Three charges: a moment bootstrap for the energy, and which identities to add

Particles 1 and 2 move with masses 1 and 1 and charges −1 and −2, around a fixed particle 3 of charge 4. The distances of 1 and 2 from 3 are a and b, and from each other u. Throughout, ∇² stands for Σ∇ᵢ²/mᵢ and ∇f·∇g for Σ∇ᵢf·∇ᵢg/mᵢ, summed over the moving particles. E is the ground-state energy. In units with ħ = 1, in which the Coulomb energy of unit charges at unit distance is 1,
  H = −∇²/2 + V, with V = −4/a − 8/b + 2/u.
A large variational calculation gives E ≈ −34.4790 (computed), and the continuum starts at −32. The task is to prove a lower bound without a basis set.

The configurations are |a − b| ≤ u ≤ a + b. The cosines of the triangle's angles at 1, 2 and 3 are c₁ = (a² + u² − b²)/(2au), c₂ = (b² + u² − a²)/(2bu) and c = (a² + b² − u²)/(2ab). The lowest state is unique and has no nodes, so it is a function of a, b and u. With Δ = ∇²,
  |∇a|² = 1, |∇b|² = 1, |∇u|² = 2, ∇a·∇b = 0, ∇a·∇u = c₁, ∇b·∇u = c₂, Δa = 2/a, Δb = 2/b, Δu = 4/u.

Let ψ be the lowest state, ⟨X⟩ the mean of X with weight |ψ|², and g = ∇ ln ψ. For any function f, ⟨f(H − E)⟩ = 0, which after integrating by parts reads
  ⟨f|g|²/2 + f(V − E) − Δf/4⟩ = 0.
For any vector field Y, integrating by parts gives
  ⟨Y·g + div Y/2⟩ = 0,
where div(h∇v) = ∇h·∇v + hΔv. Here Y and ∇f must stay bounded near the charges, have no jumps, and grow at most like a power, so that no boundary term is left. The bootstrap keeps a few of these identities, forgets that they come from a wave function, and allows any probability distribution of the configuration and of g that satisfies them. The bound is the lowest energy of any allowed distribution. An identity that this distribution already satisfies can't improve it alone. One that it violates may not either, if other distributions tie with it. To prove a bound, add the identities with multipliers, so that f and Y become sums, and κ multiplies the virial theorem, ⟨|g|²/2 − V′/2⟩ = 0, where V′ is the derivative of V with respect to a dilation, which multiplies each term by its degree in length. Completing the square in g gives
  ⟨f(V − E) − κV′/2 − Δf/4 + div Y/2 − |Y|²/(2(f + κ))⟩ ≤ 0, provided that f ≥ 0 and f + κ ≥ 0.
So if the function in these brackets is nowhere negative with E₀ in place of E, then (E − E₀)⟨f⟩ ≥ 0, and E ≥ E₀. “Proved” means that this was verified rigorously for all configurations by Bernstein subdivision. Proved bounds are rounded down, and the gaps and their percentages come from the bounds and E as printed. Limits are for ε → 0⁺, and a vanishing probability can still add to a mean that is large there. The distributions are rounded, so they meet even the kept identities only to within about 3% of their terms.

Each round scans a list of 28 simple identities for single additions, taking each f with its matching Y. It also looks for groups, by adding all the identities up to some degree and, if they gain, dropping the least useful in turn. It sets aside additions that gain too little, are numerically doubtful, or would bring more than 8 new identities or 20 in all. Of the rest it keeps the one with the largest estimate of ln(old gap/new gap)/(n + 1), even if another has a better bound. Here n is the number of identities added, and the gap is to the computed E. Any other additions shown are picked afterwards, and only if their bounds are worse and don't nearly tie. The tests on the distributions also come afterwards, and play no part in the choice.

Start with (1), (2) and (3):
  (1) f = 1: ⟨|g|²⟩/2 − 4⟨1/a⟩ − 8⟨1/b⟩ + 2⟨1/u⟩ − E = 0.
  (2) Y = ∇a: ⟨∇a·g⟩ + ⟨1/a⟩ = 0.
  (3) Y = ∇b: ⟨∇b·g⟩ + ⟨1/b⟩ = 0.
With f = 1 and Y = 4∇a + 8∇b, E ≥ −40 is proved, which leaves a gap of 5.5 to the computed E.
The allowed distribution with the lowest energy is about this one (computed), which no wave function has:
  probability 1 at a = 0.5, b = 1/ε + 0.5, u = 1/ε (particle 2 far away, in line on the same side of 3), with g = −4∇a − 8∇b
  probability 8ε at a = 0.5 + ε, b = ε, u = 0.5 (particle 2 at 3, in line on the same side of 3), with g = −4∇a − 8∇b
  probability 2ε at a = ε, b = 0.5 + ε, u = 0.5 (particle 1 at 3, in line on the same side of 3), with g = −4∇a − 8∇b

Round 1. Some of the candidate identities, tested on this distribution with E = −40:
  (4) f = u: ⟨u|g|²⟩/2 − ⟨1/u⟩ + 2 − 4⟨u/a⟩ − 8⟨u/b⟩ − E⟨u⟩ = 0.
    Here the left side tends to +∞.
  (5) Y = u∇a: ⟨u∇a·g⟩ + ⟨u/a⟩ + ⟨c₁⟩/2 = 0.
    Here the left side tends to −∞.
  (6) Y = u∇b: ⟨u∇b·g⟩ + ⟨u/b⟩ + ⟨c₂⟩/2 = 0.
    Here the left side tends to −∞.
  (7) f = b: ⟨b|g|²⟩/2 − ⟨1/b⟩/2 − 8 − 4⟨b/a⟩ + 2⟨b/u⟩ − E⟨b⟩ = 0.
    Here the left side tends to +∞.
  (8) f = a: ⟨a|g|²⟩/2 − ⟨1/a⟩/2 − 4 − 8⟨a/b⟩ + 2⟨a/u⟩ − E⟨a⟩ = 0.
    Here the left side is 20.0 − 2.0 − 4.0 − 32.0 + 0 + 20.0 ≈ 2.0.
  (9) Y = a∇b: ⟨a∇b·g⟩ + ⟨a/b⟩ = 0.
    Here the left side is −4.00 + 4.00 ≈ 0.00.
  (10) The virial theorem, from ⟨[H, G]⟩ = 0 for the generator G of dilations: ⟨|g|²⟩/2 − 2⟨1/a⟩ − 4⟨1/b⟩ + ⟨1/u⟩ = 0.
    Here the left side is 40.0 − 8.0 − 32.0 + 0 ≈ 0.0.
Adding identities to those kept so far would give (computed):
  (4), (5), (6), (7), (8) and (9): E ≥ −35.6
  (4), (5) and (6): no gain (meaning under about 1% of what is left to gain)
  (10): no gain
Keep (4), (5), (6), (7), (8) and (9). Leaving one of them out would give, for example (computed):
  (4), (5), (6), (7) and (8) alone: no gain
  (4), (5), (6), (7) and (9) alone: no gain
With f = 1 + 1.3a + 0.13b + 0.6u and Y = (4.82 + 3.7u)∇a + (8.1 + 12a + 3.4u)∇b, E ≥ −35.61 is proved, which leaves a gap of 1.1.
The allowed distribution with the lowest energy is about this one (computed), which no wave function has:
  probability 0.4 at a = 0.391, b = 0.113, u = 0.504 (in line on opposite sides of 3), with g = −3.66∇a − 7.95∇b
  probability 0.35 at a = 0.747, b = 0.117, u = 0.63 (in line on the same side of 3), with g = −3.02∇a − 8.12∇b
  probability 0.25 at a = 0.12, b = 0.45, u = 0.33 (in line on the same side of 3), with g = −4.28∇a − 7.55∇b
  probability 0.79ε² at a = ε + ε², b = ε², u = ε (both at 3, in line on the same side of 3), with g = −4.82∇a − 8.1∇b
  probability 0.013ε² at a = 1/ε², b = 1/ε² + 1/ε, u = 1/ε (both far away, in line on the same side of 3), with g = −8.39∇b

Round 2. Some of the candidate identities, tested on this distribution with E = −35.61:
  (11) Y = b∇a: ⟨b∇a·g⟩ + ⟨b/a⟩ = 0.
    Here the left side is −0.77 + 1.11 ≈ 0.34.
  (12) Y = a∇u: ⟨a∇u·g⟩ + 2⟨a/u⟩ + ⟨c₁⟩/2 = 0.
    Here the left side is −0.69 + 1.63 + 0.25 ≈ 1.19.
  (10) as above.
    Here the left side is 37.9 − 7.1 − 31.5 + 2.1 ≈ 1.4.
Adding identities to those kept so far would give (computed):
  (11) and (12): E ≥ −35.29
  (10): E ≥ −35.54
  (12): E ≥ −35.50
  (11): E ≥ −35.47
Keep (11) and (12). With f = 1 + 1.24a + 0.13b + 1.01u and Y = (4.64 + 1.6b + 3.9u)∇a + (8.2 + 11a + 7u)∇b + 0.4a∇u, E ≥ −35.32 is proved, which leaves a gap of 0.84.

Round 3. Some of the candidate identities:
  (13) Y = b∇b: ⟨b∇b·g⟩ + 3/2 = 0.
  (14) f = b²: ⟨b²|g|²⟩/2 − 3/2 − 4⟨b²/a⟩ + 2⟨b²/u⟩ − 8⟨b⟩ − E⟨b²⟩ = 0.
  (15) Y = b²∇a: ⟨b²∇a·g⟩ + ⟨b²/a⟩ = 0.
  (16) Y = b²∇b: ⟨b²∇b·g⟩ + 2⟨b⟩ = 0.
  (17) f = a²: ⟨a²|g|²⟩/2 − 3/2 − 8⟨a²/b⟩ + 2⟨a²/u⟩ − 4⟨a⟩ − E⟨a²⟩ = 0.
  (18) Y = a²∇b: ⟨a²∇b·g⟩ + ⟨a²/b⟩ = 0.
  (19) Y = ∇u: ⟨∇u·g⟩ + 2⟨1/u⟩ = 0.
Adding identities to those kept so far would give (computed):
  (10), (13), (14), (15), (16), (17) and (18): E ≥ −34.95
  (13): no gain
  (19): no gain
Keep (10), (13), (14), (15), (16), (17) and (18). Leaving one of them out would give, for example (computed):
  (13), (14), (15), (16), (17) and (18) alone: E ≥ −35.11
With f = 1 + 6.5a + 12.38b + 3.76u + 0.072a² + 2.1b², Y = (11.25 + 47b + 20.2u + 14b²)∇a + (22.33 + 60a + 100b + 22u + 0.6a² + 10b²)∇b + 0.8a∇u and κ = 2, E ≥ −34.98 is proved, which leaves a gap of 0.50.
One more round was tried, but did not end in a better proved bound.

With 18 identities, the gap is 9.1% of the first one, and 20% of the binding energy.